Weighted clusters for the spin-1/2 Heisenberg model on the square-octagon lattice with the short diagonals of its octagons, J = (1, 1, 1)

Spins 1/2 sit on the infinite square-octagon lattice with the short diagonals of its octagons. Its 2D cell has four sites (A1 to A4), and A4(1,0) is A4 shifted by (1,0) cells. Each cell's 14 bonds form three symmetry classes:
class 1, J₁ = 1: A1–A2, A1–A4(1,0), A2–A3, A3–A4(1,0) (making squares)
class 2, J₂ = 1: A1–A3(0,−1), A2–A4 (making dimers)
class 3, J₃ = 1: A1–A2(1,0), A1–A2(0,−1), A1–A4, A1–A4(1,−1), A2–A3(−1,0), A2–A3(0,−1), A3–A4, A3–A4(1,1) (short diagonals, making separate nets)
H = Σ J Sᵢ·Sⱼ counts each bond once, with ħ = 1. Bound the ground-state energy per site, e.

Bounds are rounded outwards (lower ones down, upper ones up), and a tiny safety margin can shift even round values. Unless stated otherwise, gaps and percentages come from the printed numbers.

Let c₁, c₂, c₃ be the means of ⟨S·S⟩ over each class. Then e = c₁ + 0.5 c₂ + 2c₃. Adding angular momenta shows 4c₃ ≥ −3/2 on a four-arm star (A1, A4, A2(1,0), A2(0,−1), A4(1,−1)), 2c₁ + 4c₃ ≥ −2 on a six-arm star (A1, A2, A4, A2(1,0), A2(0,−1), A4(1,0), A4(1,−1)) and c₁ + c₂ + c₃ ≥ −3/4 on a triangle (A1, A2, A4). Multiplying by 0.125, 0.25 and 0.5 and summing gives e ≥ −1.0625.

Any state bounds e from above. These repeat a unit along the given cell vectors, perhaps with commuting or disjoint gates on top, so that interval arithmetic can evaluate them on the infinite lattice.
optimized unit | repeated by | e ≤
four unentangled spins | (1,0) (0,1) | −0.625 + 10⁻⁶
four spins with 14 commuting gates exp(−iθSᶻSᶻ), one a bond, in local axes | (1,0) (0,1) | −0.7683
one 16-site cluster | (2,−2) (1,1) | −0.7280
one 16-site cluster joined by three 4-site gates | (2,0) (1,−2) | −0.7706

For Anderson's cluster bound, spread one cell's total couplings, 4 for c₁, 2 for c₂ and 8 for c₃, over the matching terms in a cluster, to make an operator W. Averaged over its symmetry copies, ⟨W⟩ = 4e in the ground state, so e ≥ λ/4 for its lowest eigenvalue λ. The weights can be tuned, and other terms added with weights that cancel over equivalent places, since neither changes that average. These are six of 50 clusters tried with tuned weights, each the best trade-off of bound and simplicity in its size range, except III, picked as a weaker contrast:
I, A1 with four of its seven neighbours: A1, A2, A4(1,0), A4, A2(1,0)
II, A1 with six of its seven neighbours and one further site: A1, A2, A4(1,0), A3, A4, A2(1,0), A2(0,−1), A4(1,−1)
III, a class-3 square with four of its 16 neighbours: A1, A4, A3(−1,−1), A2(0,−1), A2, A1(−1,0), A3(0,−1), A4(0,−1)
IV, A1 with its seven neighbours and three further sites: A1, A3(0,−1), A2, A4(1,0), A3, A4, A2(1,0), A2(0,−1), A4(1,−1), A4(0,−1), A2(1,−1)
V, a square with eight of its 14 neighbours and one further site: A1, A2, A3, A2(1,0), A4(1,0), A4, A1(1,0), A3(1,0), A4(2,0), A1(0,1), A3(0,−1), A1(−1,0), A3(−1,0)
VI, a class-1 square with its twelve neighbours: A1, A2, A3, A4(1,0), A4, A1(0,1), A2(1,0), A3(0,−1), A1(1,0), A1(−1,0), A2(0,1), A2(0,−1), A3(1,0), A3(−1,0), A4(1,1), A4(1,−1)

The table has certified lower bounds on e, with the number of free weights in brackets. The gap is from a row's best bound to the best trial state's energy, relative to that energy's magnitude, 0.7706.
cluster | sites | bonds by class | equal weights | tuned weights | added pair terms | added four-site terms | gap | seconds
I | 5 | 2+2+2 | −1.0597 | none free | none free | none free | 38% | <0.1
II | 8 | 4+2+6 | −0.9216 | −0.8751 (3) | −0.8751 (5) | −0.8751 (13) | 14% | 0.2
III | 8 | 4+4+8 | −1.0989 | none free | none free | none free | 43% | <0.1
IV | 11 | 6+5+10 | −0.9020 | −0.8720 (8) | −0.8648 (17) | not run | 12% | 0.5
V | 13 | 10+4+12 | −0.9609 | −0.8677 (11) | −0.8564 (27) | not run | 11% | 9
VI | 16 | 12+4+16 | −0.9246 | −0.8635 (2) | −0.8560 (4) | not run | 11% | 21
On VI, tuned weights close 40% of the gap from −0.9246 and added pair terms 4.9%. The 5 sites of I beat the 8 of III by 0.0392.

Number the sites of V from 1 to 13. Each row's terms share its weight evenly.
for | terms | equal weight | mean in a ground state of that W | tuned weight
c₁ | 1–2, 2–3 | 0.8 | −0.136 | 2
c₁ | 1–5, 3–5 | 0.8 | −0.136 | 2
c₁ | 4–7, 4–8 | 0.8 | −0.199 | 0
c₁ | 6–12, 6–13 | 0.8 | −0.222 | 0
c₁ | 7–9, 8–9 | 0.8 | −0.470 | 0
c₂ | 1–11, 3–10 | 1 | 0.068 | 2
c₂ | 2–6 | 0.5 | 0.113 | 0
c₂ | 4–5 | 0.5 | 0.106 | 0
c₃ | 1–4, 3–4 | 4/3 | −0.457 | 0
c₃ | 1–6, 3–6 | 4/3 | −0.449 | 0
c₃ | 2–10, 2–11 | 4/3 | −0.352 | 2.1
c₃ | 2–12, 2–13 | 4/3 | −0.363 | 1.9
c₃ | 5–7, 5–8 | 4/3 | −0.340 | 1.9
c₃ | 5–10, 5–11 | 4/3 | −0.356 | 2.1
Equal weights let c₁ be −0.470 on 7–9 but −0.136 on the equivalent 1–2. Tuning gives these two terms the weights 0 and 1.0, and both means become −0.322 in a mixture of the tuned W's lowest states. For total Sᶻ = 5/2, 7/2, 9/2, 11/2, 13/2, W's lowest levels are −3.4721, −3.4721, −3.4721, −0.3721, 3.5000, and no other sector goes below the least of them. With these rounded weights, interval Cholesky factorization proves W ≥ −3.4721, so e ≥ −0.8681. The table's −0.8677 comes from a separate certificate, with the weights tuned to seven decimals.

That optimum still tells apart operators that the lattice makes equivalent. Added terms equalize the sets (a), (b) and (c) in turn, each the best of up to four tried, using eight of the 16 further free weights.
set | added terms | mean just before its turn | weight
(a) | S·S on 1–3 | 0.247 | 0.45
(a) | S·S on 2–5 | 0.215 | −1.577
(a) | S·S on 4–9 | 0.246 | 0.006
(a) | S·S on 7–8 | 0.250 | 0.576
(a) | S·S on 12–13 | 0.250 | 0.545
(b) | S·S on 1–10, 3–11 | 0.237 | 0.918
(b) | S·S on 2–4 | 0.213 | −0.476
(b) | S·S on 5–6 | 0.213 | −0.517
(b) | S·S on 5–9 | 0.234 | 0.075
(c) | S·S on 4–6 | 0.227 | −0.468
(c) | S·S on 10–11 | 0.250 | 0.468
The 14 earlier weights are now 1.743, 1.794, 0.206, 0.194, 0.063, 0.925, 0.563, 0.512, 0.042, 0.037, 1.788, 2.098, 2.176, 1.859. With this rounding, W ≥ −3.4264, so e ≥ −0.8566, a gain of 0.0115. With unrounded weights, the three steps bring 75%, 23% and 2% of the gain. The table's −0.8564 comes from a separate certificate, with all 27 free weights tuned to seven decimals.

The best lower bound is the table's entry for VI with added pair terms, whose certificate isn't printed. So −0.8560 ≤ e ≤ −0.7706, which is 0.1456 to 0.2310 below the unentangled state's −0.625. Diagonalizing 20 sites with periods (2,−1) (1,2) gives an uncertified −0.8417.
uncertified mean | optimum of cluster VI | best trial state | difference × coefficient in e
c₁ | −0.3176 | −0.3084 | 0.0092
c₂ | 0.2350 | 0.2229 | −0.0061
c₃ | −0.3279 | −0.2869 | 0.0820
The last column adds up to 0.0851, which differs from cluster VI's gap of 0.0854 owing to rounding.

Retuning cluster V, without added terms, at other values of J₂ gives these bounds, beside its uncertified means:
J₂ | e ≥ | c₁ | c₂ | c₃
0.25 | −0.9580 | −0.33 | 0.24 | −0.33
0.5 | −0.9275 | −0.33 | 0.24 | −0.33
0.75 | −0.8973 | −0.33 | 0.24 | −0.33
1.25 | −0.8421 | −0.29 | 0.16 | −0.33
1.5 | −0.8283 | −0.22 | 0.06 | −0.32
2 | −0.8686 | 0.07 | −0.44 | −0.25
Used as a trial state at another J₂, the original ground state has energy e + (0.5 c₂)(J₂ − 1), which can't be below that row's bound. Since e ≤ −0.7706, J₂ = 2 gives c₂ ≥ (−0.8686 + 0.7706)/0.5 ≥ −0.196.